Relaxation rate of a birth–death process with saturable gain

A count n = 0, 1, 2, … rises by one at rate b(n) = n + 0.5(n + 1)/(n + 2) (division + saturable gain) and falls by one at rate d(n) = 2n + 0.5 min(n, 3) (decay + service). Bound the generator's gap Δ, with no cut-off on n.

Bounds are rounded outwards (lower ones down, upper ones up), and the constant B in Hardy's inequality is rounded up. Percentages come from the printed bounds.

For any observable f, the differences f(n+1) − f(n) decay under a tridiagonal matrix whose row n is −d(n), a(n) = b(n) + d(n+1), −b(n+1). Constants drop out, so its lowest level is Δ. A positive trial vector with successive ratios v(n) gives Chen's Barta-type bound Δ ≥ inf κ(n), κ = a(n) − d(n)/v(n−1) − b(n+1)v(n).
With v = 1, κ = (2n² + 10n + 11)/[2(n + 2)(n + 3)] for n ≥ 3, and runs 17/12, 35/24, 1.475, 59/60, 83/84, 0.991, …. Its least value is at n = 3, so Δ ≥ 59/60.
With v = 9/8, κ = (14n³ + 211n² + 798n + 792)/[144(n + 2)(n + 3)] for n ≥ 3, and runs 1.25, 1.44, 1.61, 1.26, 86/63, 1.46, …. Its least value is at n = 0, so Δ ≥ 5/4.

From π(n+1)/π(n) = b(n)/d(n+1), the equilibrium π runs 0.877, 0.088, 0.023, 0.0074, 0.0027, …, with median 0. Hardy's inequality gives Δ ≥ 1/(4B), where B is the largest product of a tail's probability and the resistance Σ1/(πb) between it and the median. From the unrounded π, the largest is 0.123 × 4.56 for n ≥ 1. So Δ ≥ 1/(4 × 0.561) ≥ 0.445.

To force κ ≥ x, take p(n) = b(n+1)v(n) from the pivots p(n) = a(n) − x − b(n)d(n)/p(n−1):
n | b | d | a | p at x = 1.37, rounded down | at 1.38, up
0 | 0.25 | 0 | 2.75 | 1.38 | 1.37
1 | 4/3 | 2.5 | 19/3 | 2.547 | 2.521
2 | 2.375 | 5 | 9.875 | 3.842 | 3.785
3 | 3.4 | 7.5 | 12.9 | 4.892 | 4.783
4 | 53/12 | 9.5 | 191/12 | 5.969 | 5.765
5 | 38/7 | 11.5 | 265/14 | 7.099 | 6.72
6 | 6.4375 | 13.5 | 21.9375 | 8.325 | 7.626
7 | 67/9 | 15.5 | 449/18 | 9.713 | 8.434
8 | 8.45 | 17.5 | 27.95 | 11.35 | 9.037
9 | 104/11 | 19.5 | 681/22 | – | 9.174
10 | 251/24 | 21.5 | 815/24 | – | 8.069
11 | 149/13 | 23.5 | 961/26 | – | 2.202
12 | 349/28 | 25.5 | 1119/28 | – | −105.7
As p(8) ≥ (6/5)b(9), continue with v = 6/5. Then κ(9 + j) − 1.37 ≥ (20j³ + 577j² + 5346j + 15534)/[150(j + 11)(j + 12)] ≥ 0, so Δ ≥ 1.37. The pivot −105.7 shows that a finite block has a level at or below 1.38, so Δ ≤ 1.38.

The same two tests, with x optimized:
pivots kept | tail v | Δ ≥ | Δ ≤ | width over the best upper bound | seconds
3 | 6/5 | 1.328 | 1.71 | 28% | 0.05
6 | 11/10 | 1.3709 | 1.444 | 5.3% | 0.06
9 | 21/20 | 1.37687 | 1.392 | 1.1% | 0.04
12 | 21/20 | 1.37705 | 1.3800 | 0.21% | 0.04
15 | 21/20 | 1.37715 | 1.37767 | 0.038% | 0.05
18 | 21/20 | 1.37717 | 1.37727 | 0.0073% | 0.04
21 | 51/50 | 1.37717 | 1.37720 | 0.0022% | 0.04

So 1.37717 ≤ Δ ≤ 1.37720, a width of 0.0022% of the upper bound. Hardy reaches 32% of that bound, and v = 9/8 reaches 91%. The test function n has ⟨b⟩/Var n ≈ 0.439/0.318, about 1.00 times that bound (uncertified).